Bound states of a network with eight attractive vertices and one lead

The wires are AB, AC, AD, BE, BI, BL, CH, DF, EH, FG, HI, HJ, IK, IL, JK of length 1. A half-infinite lead starts at J. A continuous ψ has the energy ∫ψ′² + Σαψ(vertex)², with α = −2 at C, D, E, F, G, I, K and L; α = 0 at A, B, H and J. Count the levels λ = −κ² below the continuum, and bound them.

Bounds on λ and κ are rounded outwards (lower ones down, upper ones up), and for the supersolution κ coth κℓ is rounded down and κ/sinh κℓ up. Percentages and factors come from the printed bounds, and are rounded up.

For given vertex values, named after the vertices, the least energy is approached with ψ linear on the wires and nearly constant on the leads:

3A² + 4B² − G² + 4H² + 2I² + 2J² − 2AB − 2AC − 2AD − 2BE − 2BI − 2BL − 2CH − 2DF − 2EH − 2FG − 2HI − 2HJ − 2IK − 2IL − 2JK
= −(G + F)² + (F − D)² − (D + A)² + 4(A − B/4 − C/4)² − (1/4)(C + B + 4H)² + 2(J − H/2 − K/2)² − (1/2)(K + H + 2I)² + 8(H + B/8 − E/8)² − (1/8)(E + 7B)² + 10(B − I/10 − L/10)² + (39/10)(I − 11L/39)² − (16/39)L².

With six negative squares, there are exactly six negative levels.

Cutting every wire at its midpoint lowers all levels, and forcing ψ = 0 at a vertex's neighbours raises the lowest. Either way, each attractive vertex is left at the centre of a star, whose κ solves one equation.

vertex | cut star | pinned star
C, D, E, F, K, L | κ[2 tanh(κ/2)] = 2, κ ≤ 1.544 | unbound: Σ1/ℓ = 2 ≥ 2
G | κ[tanh(κ/2)] = 2, κ ≤ 2.4 | κ[coth(κ)] = 2, κ ≥ 1.91
I | κ[4 tanh(κ/2)] = 2, κ ≤ 1.044 | unbound: Σ1/ℓ = 4 ≥ 2

So −5.76 ≤ λ₁ ≤ −3.64.

For given vertex values, the least energy plus κ²∫ψ² is a quadratic form. Its matrix Q has the diagonal α + κ×(leads) + Σκ coth κℓ and the off-diagonals −κ/sinh κℓ. At κ = 2.07, (κ coth κℓ, κ/sinh κℓ) is (2.136, 0.531) for ℓ = 1. Rounded down and applied to (1, 1, 1, 4, 1, 13, 51, 1, 1, 1, 1, 1), Q gives

A: 6.408×1 − 0.531×(1 + 1 + 4) = 3.222
B: 8.544×1 − 0.531×(1 + 1 + 1 + 1) = 6.42
C: 2.272×1 − 0.531×(1 + 1) = 1.21
D: 2.272×4 − 0.531×(1 + 13) = 1.654
E: 2.272×1 − 0.531×(1 + 1) = 1.21
F: 2.272×13 − 0.531×(4 + 51) = 0.331
G: 0.136×51 − 0.531×13 = 0.033
H: 8.544×1 − 0.531×(1 + 1 + 1 + 1) = 6.42
I: 6.544×1 − 0.531×(1 + 1 + 1 + 1) = 4.42
J: 6.342×1 − 0.531×(1 + 1) = 5.28
K: 2.272×1 − 0.531×(1 + 1) = 1.21
L: 2.272×1 − 0.531×(1 + 1) = 1.21

Such a positive vector with no negative row (a supersolution) makes Q positive semidefinite, so λ₁ ≥ −4.2849. In general Q has one negative pivot for each level below −κ². Take the pivots from A to L.

At κ = 2.066 they are 6.40, 8.49, 2.22, 2.22, 2.23, 2.14, 0.0011, 8.28, 6.46, 6.30, 2.18, 2.18, and at 2.065 the negative one is G's −7.0×10⁻⁵, so −4.2684 ≤ λ₁ ≤ −4.2642.
At κ = 1.133 they are 4.19, 5.42, 0.627, 0.585, 0.666, −0.345, 1.32, 3.19, 3.09, 3.69, 0.364, 0.0062, and at 1.132 the negative ones are F's −0.35 and L's −0.0017, so −1.2837 ≤ λ₂ ≤ −1.2814.
At κ = 1.02 they are 3.97, 5.12, 0.464, 0.389, 0.504, −1.21, −0.082, 7.35, 3.17, 3.57, 0.217, 0.011, and at 1.019 the negative ones are F's −1.2, G's −0.088 and L's −0.012, so −1.0404 ≤ λ₃ ≤ −1.0383.
At κ = 0.783 they are 3.59, 4.56, 0.154, −0.220, 0.261, 3.24, −1.06, −2.37, 3.76, 3.40, 0.013, 0.038, and at 0.782 the negative ones are D's −0.22, G's −1.1, H's −2.4 and L's −0.071, so −0.6131 ≤ λ₄ ≤ −0.6115.
At κ = 0.669 they are 3.43, 4.33, 0.024, −2.93, 0.114, 0.209, −4.98, −16.9, 2.76, 2.99, −0.269, 0.0021, and at 0.668 the negative ones are D's −3.1, G's −5.3, H's −17, K's −0.27 and L's −0.00089, so −0.4476 ≤ λ₅ ≤ −0.4462.
At κ = 0.4 they are 3.16, 3.91, −0.218, 0.262, −0.116, −3.35, −0.665, 14.9, 2.40, 2.44, −0.667, 0.00058, and at 0.399 the negative ones are C's −0.22, E's −0.12, F's −3.4, G's −0.67, K's −0.67 and L's −0.0027, so −0.16000 ≤ λ₆ ≤ −0.15920.

Against those upper bounds, κ² of the deepest cut stars overstates the binding energies by at most 36%, 87%, a factor of 2.3, a factor of 3.9, a factor of 5.4 and a factor of 15, and the supersolution, with κ set just above the numerical ground state's, overstates the first by at most 0.49%.

With R the inverse of the zero-energy form's matrix, changing one α by −1/Rᵥᵥ makes that form singular, and a level passes through zero.

vertex | α | Rᵥᵥ | the count becomes
A | 0 | 1/16 | 7 for α < −16
B | 0 | 1/16 | 7 for α < −16
C | −2 | −55/16 | 5 for α ≥ −94/55 ≈ −1.71
D | −2 | −15/16 | 5 for α ≥ −14/15 ≈ −0.933
E | −2 | −79/16 | 5 for α ≥ −142/79 ≈ −1.80
F | −2 | 1/16 | 7 for α < −18
G | −2 | −15/16 | 5 for α ≥ −14/15 ≈ −0.933
H | 0 | 1/16 | 7 for α < −16
I | −2 | 1/16 | 7 for α < −18
J | 0 | 1/16 | 7 for α < −16
K | −2 | −23/16 | 5 for α ≥ −30/23 ≈ −1.30
L | −2 | −39/16 | 5 for α ≥ −62/39 ≈ −1.59